Moment hierarchy for the spin-1 Heisenberg model on a bond-depleted triangular lattice, J = (1, 0.5)

Spins 1 sit on an infinite triangular lattice with 1/4 of its bonds removed. Its 2D cell has four sites (A, B1 to B3), and B1(0,−1) is B1 shifted by (0,−1) cells. Each cell's nine bonds form two symmetry classes:
class 1, J₁ = 1: B1–B2, B1–B3, B2–B3 (making triangles)
class 2, J₂ = 0.5: A–B1, A–B1(0,−1), A–B2, A–B2(−1,0), A–B3(−1,0), A–B3(0,−1) (making a connected net)
H = Σ J Sᵢ·Sⱼ counts each bond once, with ħ = 1. Bound the ground-state energy per site, e.

Bounds and proved ranges are rounded outwards (lower ends down, upper ends up), and a tiny safety margin can shift even round values. Gaps and percentages come from the printed numbers.

Let c₁, c₂ be the means of ⟨S·S⟩ over each class. Then e = 0.75 c₁ + 0.75 c₂. Squares give a first bound. Their four-spin terms cancel by S×S = iS, and an unbonded pair is given its extreme S·S.
Let S be A's spin, and L₂ the sum over B1, B1(0,−1), B2, B2(−1,0), B3(−1,0), B3(0,−1). For U = −6.2 S − L₂ + iS×L₂ and V = 6.2 + S·L₂,
  0 ≤ U†·U + V² = 115.32 + 34.2 S·L₂ + 3L₂².
On average S·L₂ = 6c₂ and L₂² ≤ 36 + 6c₁, so 18c₁ + 205.2 c₂ ≥ −223.32.
Let S be B1's spin, and L₁ the sum over B2, B3 and L₂ the sum over A, A(0,1). For U = −2.9 S − L₁ − 0.7 L₂ + iS×(L₁ + 0.7 L₂) and V = 2.9 + S·(L₁ + 0.7 L₂),
  0 ≤ U†·U + V² = 25.23 + 14.4 S·L₁ + 10.71 S·L₂ + 3L₁² + 4.2 L₁·L₂ + 1.47 L₂².
On average S·L₁ = 2c₁, S·L₂ = 2c₂, L₁² = 4 + 2c₁, L₁·L₂ ≤ 2 + 2c₂ and L₂² ≤ 6, so 34.8 c₁ + 29.82 c₂ ≥ −54.45.
Multiplying by 1131/2000000 and 0.02126 and adding gives e ≥ −1.2839 + R, with the remainder R = −0.00003 c₁ − 0.00002 c₂ (rounded away from zero). Since c₁ ≤ 1 and c₂ ≤ 1, R ≥ −0.00005. So e ≥ −1.2840.

Any state bounds e from above. These repeat a unit along the given cell vectors, perhaps with commuting or disjoint gates on top, so that interval arithmetic can evaluate them on the infinite lattice.
optimized unit | repeated by | e ≤
twelve unentangled spins | (1,1) (1,−2) | −0.75 + 10⁻⁶
twelve spins with 27 commuting gates exp(−iθSᶻSᶻ), one a bond, in local axes | (1,1) (1,−2) | −0.9416
one 9-site, one 8-site and one 7-site cluster | (3,−3) (1,1) | −0.9704
one 9-site, one 8-site and one 7-site cluster joined by six 3-site gates | (3,−3) (1,1) | −0.9995

The matrix ⟨P†Q⟩ over any list of operators is positive semidefinite in every state. A ground state averaged over symmetries keeps its energy, so entries can be equated under translations and 6 point operations, and many vanish or coincide by spin symmetries and time reversal. Optimizing over the remaining entries, or moments, is a semidefinite program, whose dual certificate is verified in interval arithmetic. Lists are centred on A and B1, with 1 included, and reach is the sum of an operator's sites' distances from the centre, in bonds. For example, with A, B1, B2 as sites 0 to 2, the matrix's real part, summed over components, includes
P \ Q | S₀ | S₁ | S₂ | iS₀×S₁ | iS₀×S₂
S₀ | 2 | c₂ | c₂ | −c₂ | −c₂
S₁ | c₂ | 2 | c₁ | c₂ | 0
S₂ | c₂ | c₁ | 2 | 0 | c₂
iS₀×S₁ | −c₂ | c₂ | 0 | 4 − c₂ − ⟨(S₀·S₁)²⟩ | 2c₁ − Re⟨(S₀·S₁)(S₀·S₂)⟩
iS₀×S₂ | −c₂ | 0 | c₂ | 2c₁ − Re⟨(S₀·S₁)(S₀·S₂)⟩ | 4 − c₂ − ⟨(S₀·S₂)²⟩

rung | operators added (how many at each centre) | moments | e ≥ | relative gap to −0.9995 | uncertified c₁, c₂ | seconds
1 | Sᵢ to reach 1 (7+5) | 7 | −1.5001 | 50% | −1.00, −1.00 | <0.1
2 | Sᵢ to reach 4 (55+53) | 79 | −1.5001 | 50% | −1.00, −1.00 | <0.1
3 | Sᵢ·Sⱼ on bonds to reach 4 (27+21) | 149 | −1.5001 | 50% | −1.00, −1.00 | <0.1
4 | Sᵢ×Sⱼ on bonds to reach 5 (51+41) | 400 | −1.1226 | 12% | −0.84, −0.66 | 0.3
5 | rank-2 SᵢSⱼ on bonds to reach 4 (27+21) | 400 | −1.1226 | 12% | −0.84, −0.66 | 0.2
6 | products of spins two steps apart to reach 2 (63+36) | 901 | −1.1021 | 10% | −0.80, −0.67 | 0.8
7 | three-spin products to reach 2 (60+24) | 1390 | −1.0869 | 8.7% | −0.80, −0.65 | 2
8 | Sᵢ·Sⱼ on bonds to reach 5 (51+41); Sᵢ×Sⱼ on bonds to reach 6 (66+53); rank-2 SᵢSⱼ on bonds to reach 5 (51+41); products of spins two steps apart to reach 4 (171+153); three-spin products to reach 4 (144+116) | 4434 | −1.0749 | 7.5% | −0.80, −0.63 | 26
Rank 2 is the symmetric traceless part of the tensor product, and pairs two steps apart get all three products. Three-spin products live on connected triples, as Sᵢ(Sⱼ·Sₖ) and Sᵢ·(Sⱼ×Sₖ).

Starting from rung 7's −1.0869, each group of operators is either dropped or extended by one shell, and the extensions' gains were used to choose rung 8:
operators | e ≥ if dropped | next reach (how many) | moments | e ≥ if extended
Sᵢ | −1.1274 | 5 (91+79) | 1824 | −1.0868
Sᵢ·Sⱼ on bonds | −1.0966 | 5 (51+41) | 1545 | −1.0867
Sᵢ×Sⱼ on bonds | −1.1241 | 6 (66+53) | 1549 | −1.0858
rank-2 SᵢSⱼ on bonds | −1.0869 | 5 (51+41) | 1545 | −1.0869
products of spins two steps apart | −1.0968 | 3 (81+66) | 1646 | −1.0850
three-spin products | −1.1021 | 3 (108+72) | 2018 | −1.0795
Dropping Sᵢ costs most, 0.0405 or 46% of that rung's gap. Of the extensions that were run, that of three-spin products gains most, 0.0074 or 8.5% of that rung's gap.

Rung 8 raises the −1.2840 worked out above to −1.0749, with a separate certificate that isn't printed. So −1.0749 ≤ e ≤ −0.9995, which is 0.2495 to 0.3249 below the unentangled state's −0.75. Diagonalizing 12 sites with periods (1,1) (1,−2) gives an uncertified −1.0608. Minimizing and maximizing a mean under rung 7 and e ≤ −0.9995 bounds it too.
symmetry-averaged mean | rung 8, uncertified | best trial state | proved range
c₁ | −0.804 | −0.811 | −0.932 to −0.562
c₂ | −0.629 | −0.522 | −0.770 to −0.400
S·S on A–B3 (2 steps) | 0.776 | not run | 0.147 to 0.978
S·S on A–A(1,0) (2 steps) | −0.273 | not run | −0.649 to 0.699 (valid, but the solve stopped short)
S·S on A–B1(1,−1) (3 steps) | 0.359 | not run | ≥ −1.146
S·S on A–B1(1,0) (3 steps) | 0.075 | not run | ≥ −0.854
S·S on A–A(1,1) (4 steps) | 0.329 | not run | not run

At other values of J₂, rung 7 and a state with commuting gates, its repeating unit and angles chosen afresh for each row, give these bounds, beside the rung's uncertified means:
J₂ | e ≥ | e ≤ | relative gap | c₁ | c₂ | S·S on A–B3
−0.1 | −0.7635 | −0.6244 | 22% | −0.98 | 0.18 | −0.38
0.1 | −0.7666 | −0.6275 | 22% | −0.97 | −0.24 | 0.40
0.3 | −0.9015 | −0.7787 | 16% | −0.85 | −0.58 | 0.79
0.7 | −1.2857 | −1.1116 | 16% | −0.77 | −0.68 | 0.79
0.9 | −1.4922 | −1.2862 | 16% | −0.73 | −0.70 | 0.76
1.3 | −1.9250 | −1.6508 | 17% | −0.62 | −0.75 | 0.62